The best order of 6 unequal ions on a ring

6 classical particles move on a circle of radius 1: 1 of kind A (charge q = 1), 1 of kind B (charge q = 2), 3 of kind C (charge q = 3) and 1 of kind D (charge q = 6). A pair at chord distance r adds qq′/r. Find the order in the ground state, and enclose its energy E₀.

Bounds, including the cost of other orders, are rounded outwards (lower ones down, upper ones up), and the closest rival's energy down and its slack up. Percentages come from the printed bounds.

Clusters first. Each pair is best off diametrically opposite, which gives AB 1 × 1, AC 3 × 1.5, AD 1 × 3, BC 3 × 3, BD 1 × 6, CC 3 × 4.5, CD 3 × 9. So E₀ ≥ 64. The sum of a triple's three such pair energies has the minimum (certified as below) ABC 6.228 (×3), ABD 11.073 (×1), ACC 8.437 (×3), ACD 14.895 (×3), BCC 12.079 (×3), BCD 20.409 (×3), CCC 15.588 (×1), CCD 25.733 (×3). Each pair lies in 4 triples, and dividing the total by 4 gives E₀ ≥ 72.50. The 15 clusters of 4, divided by 6, give 79.30. The 6 clusters of 5, divided by 4, give 85.01.

In a fixed cyclic order a pair's angle θ stays between 0 and 2π, and with r = 2 sin(θ/2) its energy has a second derivative of at least (1/8)qq′. Under shifts δ with Σqδ = 0, the pairs' Taylor terms ½ × (1/8)qq′(δ − δ′)² add up to (9/8)Σqδ², as Σq = 18. So trial angles with net torques G (per radian) bound their whole order by E ≥ E_trial − Σ (2/9)G²/q. Take ACCCBD at 0, 46.3, 108.6, 170.9, 226.3, 298.6 degrees. For each later particle, a row gives the distance, the pair energy and the torque on that particle, each calculated from the angles.
A₁ | 0.7863, 3.81544, 4.4618 | 1.6242, 1.8471, 0.6636 | 1.9937, 1.50474, 0.0599 | 1.839, 1.08757, −0.2325 | 1.0211, 5.8761, −4.9482
C₂ | 1.0346, 8.69934, 7.1963 | 1.7708, 5.08249, 1.3342 | 2, 3, 0 | 1.615, 11.14585, −4.0713
C₃ | 1.0346, 8.69934, 7.1963 | 1.7116, 3.50543, 1.0594 | 1.9924, 9.03438, −0.3952
C₄ | 0.9297, 6.45381, 6.1463 | 1.7953, 10.02625, 2.4613
B₅ | 1.1798, 10.17119, 6.9613
particle | G | slack
A₁ | −0.0046 | 4.7×10⁻⁶
C₂ | 0.0026 | 5.0×10⁻⁷
C₃ | −0.0006 | 2.7×10⁻⁸
C₄ | −0.0172 | 2.2×10⁻⁵
B₅ | 0.0119 | 1.6×10⁻⁵
D₆ | 0.0079 | 2.3×10⁻⁶
The rows' pair energies sum to 14.13095 + 27.92768 + 21.23915 + 16.48006 + 10.17119. The minimum for ACCCBD is therefore in [89.94898, 89.94904].

trial for ACCCBD | lower | upper | gap/E₀
equal spacing | 85.1 | 90.9 | 6.4%
equilibrium rounded to 5° | 89.63 | 90.01 | 0.42%
equilibrium rounded to 1° | 89.928 | 89.953 | 0.028%
equilibrium rounded to 0.1° | 89.948988 | 89.949034 | 5.1×10⁻⁵%
Measured from the final upper bound, the cluster bounds leave 29%, 19%, 12% and 5.5%.

The closest rival, ACCBCD, taken at 0, 46, 108, 163, 218, 299, has the torques 0.0194, 0.1579, 0.2158, −0.1536, −0.0645, −0.1749, so it can't go below its energy less its slack, 90.0225 − 0.0095 = 90.013. Certifying all 10 orders (up to rotation and reflection) at their equilibria, in interval arithmetic, took 0.01 s.
rank | order | spacings, each to the nearest degree | E, at least
1 | ACCCBD | 46, 62, 62, 55, 72, 61 | 89.949026
2 | ACCBCD | 46, 62, 54, 55, 81, 61 | 90.0202
3 | ACBCCD | 46, 54, 54, 63, 81, 61 | 90.0323
4 | ABCCCD | 39, 54, 62, 63, 81, 60 | 90.054
5 | ACCBDC | 45, 62, 55, 72, 81, 45 | 90.073
6 | ACBDCC | 44, 55, 72, 81, 63, 44 | 90.093
7 | ABDCCC | 38, 71, 81, 63, 62, 44 | 90.122
8 | ACBCDC | 44, 54, 55, 81, 81, 45 | 90.151
9 | ABCCDC | 38, 54, 63, 81, 81, 44 | 90.216
10 | ABCDCC | 37, 54, 81, 81, 62, 44 | 90.224
The first equilibrium's energy is at most 89.949027. So 89.949026 ≤ E₀ ≤ 89.949027, and the ground state is ACCCBD. Any inequivalent order costs at least 0.071 more, about 0.079% of E₀.